Glauber dynamics of the three-state Potts model on the rectangular lattice

Every site of the rectangular lattice (each site has 2 horizontal bonds and 2 vertical bonds) has a colour a, b or c. A configuration's weight has a factor 2 per horizontal bond with equal colours and 3/5 per vertical bond with equal colours. At rate 1 each site is redrawn given the rest. Bound the generator's least nonzero decay rate Δ, for all large periodic systems whose sides are multiples of 6 cells.

All bounds and ranges are rounded outwards (lower limits down, upper ones up). The percentage width comes from the printed bounds.

Dobrushin's bound. A one-site difference between two coupled copies heals at rate 1. It spreads to a neighbour no faster than its influence, the total variation by which it changes that neighbour's law. So Δ ≥ 1 − Σ influence. Throughout, outside neighbours are treated as independent, even if shared or adjacent, which only adds cases. A site's law, as one neighbour (the partner) changes, with one row for each value of its odds, up to symmetry:
other neighbours | odds a:b:c without the partner | odds if the partner is a, b, c | influence
horizontal bond:
horizontal a, vertical bc | 10:3:3 | 20:3:3, 10:6:3, 10:3:6 | 60/247
horizontal a, vertical bb | 50:9:25 | 100:9:25, 50:18:25, 50:9:50 | 2100/7303
horizontal a, vertical ab | 6:3:5 | 12:3:5, 6:6:5, 6:3:10 | 27/95
horizontal a, vertical aa | 18:25:25 | 36:25:25, 18:50:25, 18:25:50 | 25/93
vertical bond:
horizontal ab, vertical c | 10:10:3 | 6:10:3, 10:6:3, 50:50:9 | 4/19
horizontal ab, vertical a | 6:10:5 | 18:50:25, 6:6:5, 6:10:3 | 292/1581
horizontal aa, vertical b | 20:3:5 | 12:3:5, 100:9:25, 20:3:3 | 11/65
horizontal aa, vertical a | 12:5:5 | 36:25:25, 12:3:5, 12:5:3 | 39/215
With the largest influences rounded up, 1 − (2·0.2876 + 2·4/19) gives Δ ≥ 0.00374.

Pairs. Minus the generator is a sum H of projectors hₓ = 1 − (conditional average over site x), which commute unless adjacent, so H² ≥ H + Σ{h,h′} over bonds. Also {h,h′} ≥ −c(h + h′), with c the two sites' maximal correlation given the rest. The largest distinct values:
bond | their odds without each other | joint weights | c²
horizontal | 6:3:5, 6:3:5 | [[72,18,30], [18,18,15], [30,15,50]] | 0.0788
horizontal | 6:3:5, 50:9:25 | [[600,54,150], [150,54,75], [250,45,250]] | 0.0787
horizontal | 6:3:5, 5:3:6 | [[60,18,36], [15,18,18], [25,15,60]] | 0.0785
horizontal | 50:9:25, 50:9:25 | [[5000,450,1250], [450,162,225], [1250,225,1250]] | 0.0786
vertical | 12:5:5, 10:10:3 | [[72,120,36], [50,30,15], [50,50,9]] | 0.0347
vertical | 6:10:5, 10:10:3 | [[36,60,18], [100,60,30], [50,50,9]] | 0.0365
vertical | 6:10:5, 3:10:10 | [[54,300,300], [150,300,500], [75,250,150]] | 0.0333
vertical | 10:10:3, 10:10:3 | [[300,500,150], [500,300,150], [150,150,27]] | 16/361
So c ≤ 0.2808 on horizontal bonds and 4/19 on vertical bonds. Then 1 − (2·0.2808 + 2·4/19) gives Δ ≥ 0.0173.

Clusters. A semidefinite program shares the products in H² among the connected sets of k sites, so that each set's Σb{h,h′} + Σah is ≥ 0 for every boundary. Then Δ ≥ 1 − Σa, summed over the sets that contain a site.
k | shapes | boundary cases | Δ ≥ (each a constant) | Δ ≥ (each a depends on the neighbours) | unknowns in the latter | seconds
2 | 2 | 342 | 0.0173 | 0.132 | 108 | 0.8

Upper bound. Δ ≤ ⟨H²⟩/⟨H⟩ for any test function. Take Σεₓuₓ, with u = 1, 0, 0 on a, b, c and ε changing sign across vertical bonds only. With dₓ = hₓuₓ, the ratio is 1 + 2Σ_bonds Re(ε*ε′)⟨dd′⟩/Σ_sites |ε|²⟨d²⟩. Each average lies between its extremes over all boundary conditions of a surrounding patch:
patch | ⟨d²⟩ | ⟨dd′⟩ horizontal | ⟨dd′⟩ vertical | Δ ≤
8 sites (0.1 s) | 0.137 to 0.211 | −0.0526 to −0.0239 | 0.0146 to 0.0314 | 0.636
10 sites (0.3 s) | 0.148 to 0.209 | −0.0516 to −0.0275 | 0.0162 to 0.0307 | 0.582
12 sites (2 s) | 0.151 to 0.206 | −0.0508 to −0.0315 | 0.0181 to 0.03 | 0.519
Per cell, the last is 1 + (−2·0.0315 − 2·0.0181)/(0.206). So 0.132 ≤ Δ ≤ 0.519, a width of 75% of the upper bound.